Which excitation classes a density-matrix bound needs: CH₃AsH₂, (8e, 8o)

The model geometry is Cs, with these bond lengths in Å: C–As 1.98; C–H1, C–H2 1.10; C–H3 1.09; As–H4, As–H5 1.53. Angles: H3–C–As 112°, H1–C–As 109°, H4–As–C 95°. Dihedrals: H3–C–As–H4 −46°, H1–C–As–H4 75°, H2–C–As–H4 −167°. H is the Coulomb Hamiltonian of 8 electrons in the 8 natural orbitals of a ¹A′ CASSCF/cc-pVDZ solution, with 18 inner orbitals (13 a′, 5 a″) kept full. This finite model is defined by its integrals in double precision, and its lower bounds say nothing about the continuum.

Orbitals (Cs labels; main atomic weights):
1 (a′): σ(C–H3); C 2p 32%, H3 1s 30%, As 4p 16%
2 (a′): σ(C–As, C–H, As–H); As 4p 38%, C 2p 24%, H4/H5 1s 22%
3 (a′): σ(C–As); As 4p 41%, C 2p 33%
4 (a″): σ(As–H); H4/H5 1s 55%, As 4p 44%
5 (a″): σ*(As–H); As 4p 52%, H4/H5 1s 44%
6 (a′): σ*(C–As); As 4p 43%, C 2p 27%
7 (a′): σ*(As–H); H4/H5 1s 47%, As 4p 35%
8 (a′): σ*(C–H3); H3 1s 52%, C 2p 33%

The determinant Φ with occupations |22220000⟩ lies at −2274.9351 hartree. E is H's lowest singlet eigenvalue, in millihartree (mEh) from there, and −E will be called the correlation energy. If operators are sorted by whether each index is filled or empty in Φ, which classes tighten the lower bound?

Energy bounds are rounded outwards (lower ones down, upper ones up). The gaps and percentages that follow come from the printed numbers.

⟨H⟩ is linear in the one- and two-electron density matrices (the moments), so its minimum under conditions that every state obeys is a lower bound, here certified in interval arithmetic. The minimizing moments are called the optimum. With annihilators a, occupations n = a†a and their total N, ⟨B†B⟩ ≥ 0 for any linear combination B of monomials aa (D), a†a† (Q) or a†a (G). For aaa (T1) or a†aa (T2), the three-electron terms cancel in ⟨B†B + BB†⟩ ≥ 0. The moments are spin-invariant, and obey the sum rules ⟨X(N − 8)⟩ = ⟨XS_z⟩ = 0 for X = 1 or a†a.

Full CI (924 ¹A′ functions) gives a state Ψ with the leading weights |22220000⟩ 0.951, |22020200⟩ 0.0067, |22202000⟩ 0.0055, |21211010⟩ 0.0053, |22111010⟩ 0.0044, |11220002⟩ 0.0032 and occupations 1.981, 1.978, 1.970, 1.970, 0.028, 0.027, 0.026, 0.019. Ψ proves E ≤ −68.5583 and is numerically exact, so a lower bound's gap to that is its own slack. DQG gives E ≥ −72.86 in 0.4 s, a gap of 4.3017 mEh, or 6.3% of the correlation energy.

Write o for an annihilator on the filled orbitals 1, 2, 3 and 4, and v for one on the empty 5, 6, 7 and 8. The column Φ has ⟨B†B⟩, or ⟨B†B + BB†⟩, in Φ for a monomial B on distinct spin orbitals. Moments are uncertified. Barring one class of monomials from the B of DQG gives:
class | monomials | Φ | E ≥ without it | factor on the gap
oo (D) | C(8,2) = 28 | 1 | −74.81 | ×1.45
ov (D) | 8×8 = 64 | 0 | −73.40 | ×1.13
vv (D) | C(8,2) = 28 | 0 | −74.90 | ×1.47
o†o† (Q) | C(8,2) = 28 | 0 | −74.54 | ×1.39
o†v† (Q) | 8×8 = 64 | 0 | −73.14 | ×1.07
v†v† (Q) | C(8,2) = 28 | 1 | −74.49 | ×1.38
o†o (G) | 8×8 = 64 | 0 | −120.7 | ×12.1
o†v (G) | 8×8 = 64 | 0 | −155.9 | ×20.3
v†o (G) | 8×8 = 64 | 1 | −152.6 | ×19.5
v†v (G) | 8×8 = 64 | 0 | −120.2 | ×12.0

Without vv, the optimum violates D, for example on orbitals 3 [σ(C–As)], 5 [σ*(As–H)] and 6 [σ*(C–As)]. Take B₁ = a₃↓a₃↑, B₂ = a₆↓a₆↑ and B₃ = a₅↓a₅↑.
rounded mean of | Ψ | optimum
B₁†B₁ = n₃↑n₃↓ | 0.9788 | 0.9812
B₂†B₂ = n₆↑n₆↓ | 0.0115 | 0.0134
B₃†B₃ = n₅↑n₅↓ | 0.0078 | 0.0068
B₁†B₂ = a†₃↑a†₃↓a₆↓a₆↑ | −0.0826 | −0.0976
B₁†B₃ = a†₃↑a†₃↓a₅↓a₅↑ | −0.0197 | −0.0238
B₂†B₃ = a†₆↑a†₆↓a₅↓a₅↑ | 0.0011 | −0.0064
For B = B₁ + 6B₂ + 5B₃, the last column gives ⟨B†B⟩ = 0.9812 + 36×0.0134 + 25×0.0068 − 12×0.0976 − 10×0.0238 − 60×0.0064 = −0.1596, against 0.4656 in Ψ.

Without o†o†, the optimum violates Q, for example on orbitals 1 [σ(C–H3)], 3 [σ(C–As)] and 6 [σ*(C–As)]. Take B₁ = a†₆↑a†₆↓, B₂ = a†₃↑a†₃↓ and B₃ = a†₁↑a†₁↓.
rounded mean of | Ψ | optimum
B₁†B₁ = (1−n₆↑)(1−n₆↓) = 1 − n₆↑ − n₆↓ + n₆↑n₆↓ | 0.9843 | 0.9842
B₂†B₂ = (1−n₃↑)(1−n₃↓) = 1 − n₃↑ − n₃↓ + n₃↑n₃↓ | 0.0084 | 0.0087
B₃†B₃ = (1−n₁↑)(1−n₁↓) = 1 − n₁↑ − n₁↓ + n₁↑n₁↓ | 0.0044 | 0.0047
B₁†B₂ = a₆↓a₆↑a†₃↑a†₃↓ = a†₃↑a†₃↓a₆↓a₆↑ | −0.0826 | −0.0946
B₁†B₃ = a₆↓a₆↑a†₁↑a†₁↓ = a†₁↑a†₁↓a₆↓a₆↑ | −0.0158 | −0.0322
B₂†B₃ = a₃↓a₃↑a†₁↑a†₁↓ = a†₁↑a†₁↓a₃↓a₃↑ | 0.0016 | −0.0031
For B = B₁ + 6B₂ + 4B₃, the last column gives ⟨B†B⟩ = 0.9842 + 36×0.0087 + 16×0.0047 − 12×0.0946 − 8×0.0322 − 48×0.0031 = −0.1690, against 0.3163 in Ψ.

Without o†v, the optimum violates G, for example on orbitals 1 [σ(C–H3)], 4 [σ(As–H)], 5 [σ*(As–H)] and 8 [σ*(C–H3)]. Take B₁ = a†₅↓a₄↓, B₂ = a†₁↑a₈↑ and B₃ = a†₄↑a₅↑.
rounded mean of | Ψ | optimum
B₁†B₁ = n₄↓(1−n₅↓) = n₄↓ − n₄↓n₅↓ | 0.980 | 0.974
B₂†B₂ = (1−n₁↑)n₈↑ = n₈↑ − n₁↑n₈↑ | 0.006 | 0.033
B₃†B₃ = (1−n₄↑)n₅↑ = n₅↑ − n₄↑n₅↑ | 0.009 | 0.024
B₁†B₂ = a†₄↓a₅↓a†₁↑a₈↑ = −a†₁↑a†₄↓a₈↑a₅↓ | 0.002 | 0.107
B₁†B₃ = a†₄↓a₅↓a†₄↑a₅↑ = a†₄↑a†₄↓a₅↓a₅↑ | −0.075 | −0.154
B₂†B₃ = a†₈↑a₁↑a†₄↑a₅↑ = −a†₄↑a†₈↑a₅↑a₁↑ | 0.000 | −0.001
For B = B₁ − 2B₂ + 4B₃, the last column gives ⟨B†B⟩ = 0.974 + 4×0.033 + 16×0.024 − 4×0.107 − 8×0.154 + 16×0.001 = −0.154, against 0.540 in Ψ.

Now add one three-index class to DQG. An eigenvalue is the least value of a condition's mean square over B with coefficients of norm 1, here at the DQG optimum (– if above −10⁻⁵).
class | monomials | Φ | eigenvalue | E ≥ | gap closed
ooo (T1) | C(8,3) = 56 | 1 | – | −72.86 | 0%
oov (T1) | C(8,2)×8 = 224 | 0 | −0.0028 | −70.349 | 58%
ovv (T1) | 8×C(8,2) = 224 | 0 | −0.0034 | −70.228 | 61%
vvv (T1) | C(8,3) = 56 | 1 | – | −72.86 | 0%
o†oo (T2) | 8×C(8,2) = 224 | 0 | −0.0012 | −72.82 | 0.9%
o†ov (T2) | 8×8×8 = 512 | 0 | −0.0034 | −70.550 | 54%
o†vv (T2) | 8×C(8,2) = 224 | 1 | – | −72.86 | 0%
v†oo (T2) | 8×C(8,2) = 224 | 1 | – | −72.86 | 0%
v†ov (T2) | 8×8×8 = 512 | 0 | −0.0030 | −70.064 | 65%
v†vv (T2) | 8×C(8,2) = 224 | 0 | −0.0012 | −72.80 | 1.4%

Within v†ov, the DQG optimum violates T2, for example on orbitals 4 [σ(As–H)] and 5, 7 [σ*(As–H)]. Take B₁ = a†₅↓a₇↑a₄↑ and B₂ = a†₇↓a₅↑a₄↑ (braces are anticommutators).
rounded mean of | Ψ | DQG
{B₁†, B₁} = n₄↑(1−n₅↓)n₇↑ + (1−n₄↑)n₅↓(1−n₇↑) = n₅↓ − n₄↑n₅↓ + n₄↑n₇↑ − n₅↓n₇↑ | 0.0097 | 0.0118
{B₂†, B₂} = n₄↑n₅↑(1−n₇↓) + (1−n₄↑)(1−n₅↑)n₇↓ | 0.0051 | 0.0049
{B₁†, B₂} = −[n₄↑ + (1−n₄↑)]a†₇↑a†₇↓a₅↓a₅↑ = −a†₇↑a†₇↓a₅↓a₅↑ | −0.0068 | −0.0083
In the last column the cross term's size exceeds the Cauchy–Schwarz limit √(0.0118×0.0049) = 0.0076. For B = 2B₁ + 3B₂, ⟨B†B + BB†⟩ = 4×0.0118 + 9×0.0049 − 12×0.0083 = −0.0083, against 0.0031 in Ψ. Alone, this 2×2 block gives E ≥ −72.79, closing 1.6% of the gap.

Two classes in the same B also bring their cross terms. The best six of the 21 pairs within T1 or T2:
pair | their separate shares | E ≥ | gap closed
o†ov with v†vv | 54% and 1.4% | −69.575 | 76%
o†oo with v†ov | 0.9% and 65% | −69.577 | 76%
o†vv with v†ov | 0% and 65% | −69.637 | 75%
o†ov with v†ov | 54% and 65% | −69.676 | 74%
oov with ovv | 58% and 61% | −69.686 | 74%
ooo with ovv | 0% and 61% | −69.793 | 71%

Across o†ov and v†vv, the DQG optimum violates T2, for example on orbitals 1 [σ(C–H3)], 2 [σ(C–As, C–H, As–H)], 3 [σ(C–As)], 6 [σ*(C–As)] and 8 [σ*(C–H3)]. Take B₁ = a†₁↓a₆↑a₂↑, B₂ = a†₁↓a₆↑a₃↑ and B₃ = a†₆↓a₈↑a₆↑.
rounded mean of | Ψ | DQG
{B₁†, B₁} = (1−n₁↓)n₂↑n₆↑ + n₁↓(1−n₂↑)(1−n₆↑) = n₁↓ − n₁↓n₂↑ − n₁↓n₆↑ + n₂↑n₆↑ | 0.0082 | 0.0090
{B₂†, B₂} = (1−n₁↓)n₃↑n₆↑ + n₁↓(1−n₃↑)(1−n₆↑) | 0.0052 | 0.0040
{B₃†, B₃} = n₆↑(1−n₆↓)n₈↑ + (1−n₆↑)n₆↓(1−n₈↑) | 0.0012 | 0.0005
{B₁†, B₂} = [(1−n₁↓)n₆↑ − n₁↓(1−n₆↑)]a†₂↑a₃↑ = −(n₁↓ − n₆↑)a†₂↑a₃↑ | 0.0042 | 0.0041
{B₁†, B₃} = −[n₆↑ + (1−n₆↑)]a†₂↑a†₆↓a₈↑a₁↓ = −a†₂↑a†₆↓a₈↑a₁↓ | 0.0008 | 0.0009
{B₂†, B₃} = −[n₆↑ + (1−n₆↑)]a†₃↑a†₆↓a₈↑a₁↓ = −a†₃↑a†₆↓a₈↑a₁↓ | −0.0003 | −0.0012
For B = B₁ − 2B₂ − 3B₃, the last column gives ⟨B†B + BB†⟩ = 0.0090 + 4×0.0040 + 9×0.0005 − 4×0.0041 − 6×0.0009 − 12×0.0012 = −0.0067, against 0.0146 in Ψ. Alone, this 3×3 block gives E ≥ −72.83, closing 0.7% of the gap.

Across o†oo and v†ov, the DQG optimum violates T2, for example on orbitals 1 [σ(C–H3)], 2 [σ(C–As, C–H, As–H)], 3 [σ(C–As)], 4 [σ(As–H)], 5 [σ*(As–H)] and 8 [σ*(C–H3)]. Take B₁ = a†₄↓a₃↑a₁↑, B₂ = a†₅↓a₈↑a₂↑ and B₃ = a†₅↓a₈↑a₁↑, with {B₁†, B₂} = 0.
rounded mean of | Ψ | DQG
{B₁†, B₁} = n₁↑n₃↑(1−n₄↓) + (1−n₁↑)(1−n₃↑)n₄↓ = n₄↓ + n₁↑n₃↑ − n₁↑n₄↓ − n₃↑n₄↓ | 0.01178 | 0.01051
{B₂†, B₂} = n₂↑(1−n₅↓)n₈↑ + (1−n₂↑)n₅↓(1−n₈↑) | 0.00841 | 0.00768
{B₃†, B₃} = n₁↑(1−n₅↓)n₈↑ + (1−n₁↑)n₅↓(1−n₈↑) | 0.00422 | 0.00232
{B₁†, B₃} = [n₁↑ + (1−n₁↑)]a†₃↑a†₅↓a₈↑a₄↓ = a†₃↑a†₅↓a₈↑a₄↓ | −0.00022 | −0.00112
{B₂†, B₃} = [(1−n₅↓)n₈↑ − n₅↓(1−n₈↑)]a†₂↑a₁↑ = −(n₅↓ − n₈↑)a†₂↑a₁↑ | −0.00551 | −0.00423
For B = B₁ + 4B₂ + 7B₃, the last column gives ⟨B†B + BB†⟩ = 0.01051 + 16×0.00768 + 49×0.00232 − 14×0.00112 − 56×0.00423 = −0.00549, against 0.04148 in Ψ. Alone, this 3×3 block gains next to nothing.

From the best pair, classes are added according to the eigenvalue that they expose at the last optimum.
added | eigenvalue | spin-adapted operators | E ≥ | gap over −E | DQG gap closed | seconds
o†ov, v†vv | −0.0054 | 280 | −69.575 | 1.5% | 76% | 0.9
v†ov | −0.0017 | 472 | −69.273 | 1.0% | 83% | 2.2
v†oo | −0.00075 | 560 | −68.786 | 0.33% | 95% | 3.5
o†oo | −0.00009 | 648 | −68.6614 | 0.15% | 98% | 5.0
o†vv | −0.00003 | 736 | −68.6152 | 0.083% | 99% | 6.5
ooo, oov, ovv, vvv | not calculated | 960 | −68.6148 | 0.082% | 99% | 6.7

With 29% of the operators, o†ov and v†vv bring 77% of what all of T1 and T2 bring.